Second-order bounds on the dipole moment μ_z of methyl isocyanate

Methyl isocyanate, C₂H₃NO, has the SMILES CN=C=O, whose order numbers its heavy atoms. The conformer taken has these (x, y, z) in Å and their images under x → −x: C1 (0, 0.03, 0.91), N2 (0, −0.50, −0.43), C3 (0, −0.12, −1.57), O4 (0, 0.12, −2.73), H on C1 (−0.89, 0.64, 1.10), H on C1 (0, −0.80, 1.62). Ĥ is the Coulomb Hamiltonian of 8 electrons (22 more are frozen) in 8 orbitals: 2a″² 11a′² 12a′² 3a″² of Hartree–Fock (RHF) in cc-pVDZ, and the span of their 4 most occupied MP2 natural virtuals. Its rounded integrals define a finite-basis problem, not the continuum one. Energies are in Eh, with totals counted from E(RHF) = −206.806 Eh. The Fock levels are 2a″ −0.590 (32% on O4), 11a′ −0.581 (32% on O4), 12a′ −0.433 (54% on N2), 3a″ −0.415 (52% on N2), 13a′ 0.349 (59% on C3), 4a″ 0.374 (56% on C3), 5a″ 0.676 (49% on H) and 14a′ 0.706. Percentages are uncertified weights of orbitals on atoms (all H together) and, below, of vectors in excitations i → a of the RHF determinant (only the largest are listed).

ψ is the lowest of 900 ¹A′ states (in Cs), and A is the dipole moment μ_z, Σqz over all charges q, about the centre of nuclear charge (in D). Operators are projected on these states. Enclose ⟨A⟩ in ψ with a width quadratic in the error of the trial states φ: the normalized Møller–Plesset wavefunctions through a given order. A sharp floor under the second level may be used. Bounds are rounded outwards. Widths are taken from the printed bounds; other table entries, intermediate steps and diagnostics use unrounded values.

As exceptions, shares of the width and ratios quoted in the text come from the printed numbers. The bound s on the sine of φ's angle to ψ is rounded up.

The one-electron matrix of A has the rounded eigenvalues −7.92, −6.95, −5.33, −5.12, 1.31, 1.45, 7, 7.01, and the frozen electrons add 7.96. Filling the unrounded ones from either end with 4 pairs gives A₋ = −42.7 ≤ A ≤ A₊ = 41.5. The second ¹A′ level (49% 12a′ → 13a′), rounded down, is β = 0.369. A verified Cholesky factorization of Ĥ − β plus a rank-one term proves that only ψ lies below it (this step needs the whole matrix, and is not timed below). Let E and a be the means in φ, r = (Ĥ − E)φ, σ = ‖r‖ and f = (A − a)φ. By Temple and Eckart, the sine of φ's angle to ψ is at most s = σ/√(σ² + (β − E)²).

For x ⊥ φ, subtracting [Ĥ, |x⟩⟨φ| − |φ⟩⟨x|] from A leaves ⟨A⟩ unchanged since ψ is an eigenstate (the hypervirial theorem). In φ, the mean becomes a′ = a − 2⟨r, x⟩ and the spread ρ = ‖f − Kx‖, where K is Ĥ − E projected off φ. Splitting ψ along and across φ then puts ⟨A⟩ between a′ ∓ 2sρ + s²(A∓ − a′ ∓ 2σ‖x‖), and solving Kx ≈ f removes the term linear in s.

Order 3 has E = −0.0641 and σ = 0.009222, so s = 0.009222/√(0.009222² + 0.4331²) ≈ 0.0213. It has a = 3.2618, ‖f‖ = 5.864 and ⟨r, f⟩ = −0.00232. On f, K has mean 0.74023 and root mean square 0.76614, so the best multiple is x = (0.74023/0.76614²) f = 1.26 f, with ρ = 5.864×√(1 − (0.74023/0.76614)²) ≈ 1.51. With x minimizing ρ among m vectors f, Kf, …:
m | ms | ρ | ‖x‖ | a′ | 2sρ | lower | upper
0 | – | 5.86 | 0 | 3.2618 | 0.250 | 2.99 | 3.53
1 | 2 | 1.51 | 7.40 | 3.2677 | 0.0644 | 3.18 | 3.35
2 | 7 | 0.533 | 8.13 | 3.2699 | 0.0227 | 3.226 | 3.311
4 | 12 | 0.138 | 8.28 | 3.2714 | 0.00587 | 3.244 | 3.295
8 | 19 | 0.00978 | 8.30 | 3.2715 | 0.000416 | 3.250 | 3.290
16 | 27 | 0.000133 | 8.30 | 3.2716 | 5.65×10⁻⁶ | 3.250 | 3.289

At m = 8 the bounds are 3.2715 − 0.000416 − 0.000453×(45.97 + 0.15) and 3.2715 + 0.000416 + 0.000453×(38.23 + 0.15). The two terms in ρ are then 2.1% of the width, against 93% at m = 0. The last x is 41% 3a″ → 4a″, 38% 12a′ → 13a′ and 4.6% 12a′ → 14a′, and its largest contributions to a′ − a are 0.0056 (12a′ → 13a′), −0.0039 (3a″ → 4a″) and 0.0023 (12a′ → 14a′).

Diagonalization gives 3.27155, from which these errors are counted. Each row uses the first m within 15% of its best width, and the last column divides its width by 0.0744, the distance from RHF's 3.1971 to the uncertified true 3.2715 (A₋ or A₊ marks a bound no better than that):
φ | dimension | σ | s | error of a | of the last a′ | width at m = 0 | m used | lower | upper | relative width
RHF | 1 | 0.314 | 0.649 | −0.074 | 0.018 | 54 | 2 | −21 | 24 | 600
order 1 | 81 | 0.0930 | 0.213 | −0.081 | −0.0048 | 8.9 | 4 | 1.0 | 5.2 | 56
order 2 | 611 | 0.0262 | 0.0604 | −0.039 | 0.00023 | 1.8 | 4 | 3.07 | 3.44 | 5.0
order 3 | 891 | 0.00922 | 0.0213 | −0.0097 | 1.3×10⁻⁵ | 0.54 | 8 | 3.250 | 3.290 | 0.54
order 4 | 900 | 0.00347 | 0.00801 | −0.0025 | −1.3×10⁻⁶ | 0.20 | 8 | 3.2684 | 3.2742 | 0.078
order 6 | 900 | 0.000541 | 0.00125 | −6.6×10⁻⁵ | −9.4×10⁻⁸ | 0.031 | 16 | 3.27147 | 3.27161 | 0.0019

From order 1 to order 6, s falls 170-fold, the plain width 290-fold and the corrected one 30000-fold. The RHF value, 3.197065, is first excluded by order 3, and order 6 proves that correlation in this space raises ⟨A⟩ by 0.07440 to 0.07455 D. ⟨A⟩ is positive, as order 1 is the first to prove. Of the uncertified shift, 0.074, changes of occupation (chiefly 11a′ −0.010, 12a′ −0.033, 3a″ −0.034, 13a′ +0.039 and 4a″ +0.039) supply 0.206. The other −0.132 is off-diagonal, A_pq times the density matrix, with its largest terms from 11a′–12a′ (2×5.21×(−0.0102) ≈ −0.11), 12a′–13a′ (2×3.00×0.0169 ≈ 0.10) and 2a″–3a″ (2×5.04×(−0.00982) ≈ −0.099).

Changing C3–O4 from 1.18 Å (moving its two sides rigidly), with new orbitals, order 6 gives:
C3–O4 | RHF | range | s | m | ρ | a′ | lower | upper
1.00 Å | 1.249 | [−36.8, 45.4] | 0.0016 | 16 | 2.7×10⁻⁵ | 1.52354 | 1.52344 | 1.52365
1.40 Å | 5 | [−26.3, 54.9] | 0.054 | 8 | 0.042 | 4.78 | 4.68 | 4.93
1.60 Å | 5.776 | [−31.5, 58] | 0.11 | 8 | 0.037 | 5.7 | 5.2 | 6.4
1.90 Å | 5.314 | [−38.7, 61.4] | 0.016 | 8 | 0.019 | 5.530 | 5.517 | 5.545

So ⟨A⟩ rises at each step up to 1.60 Å.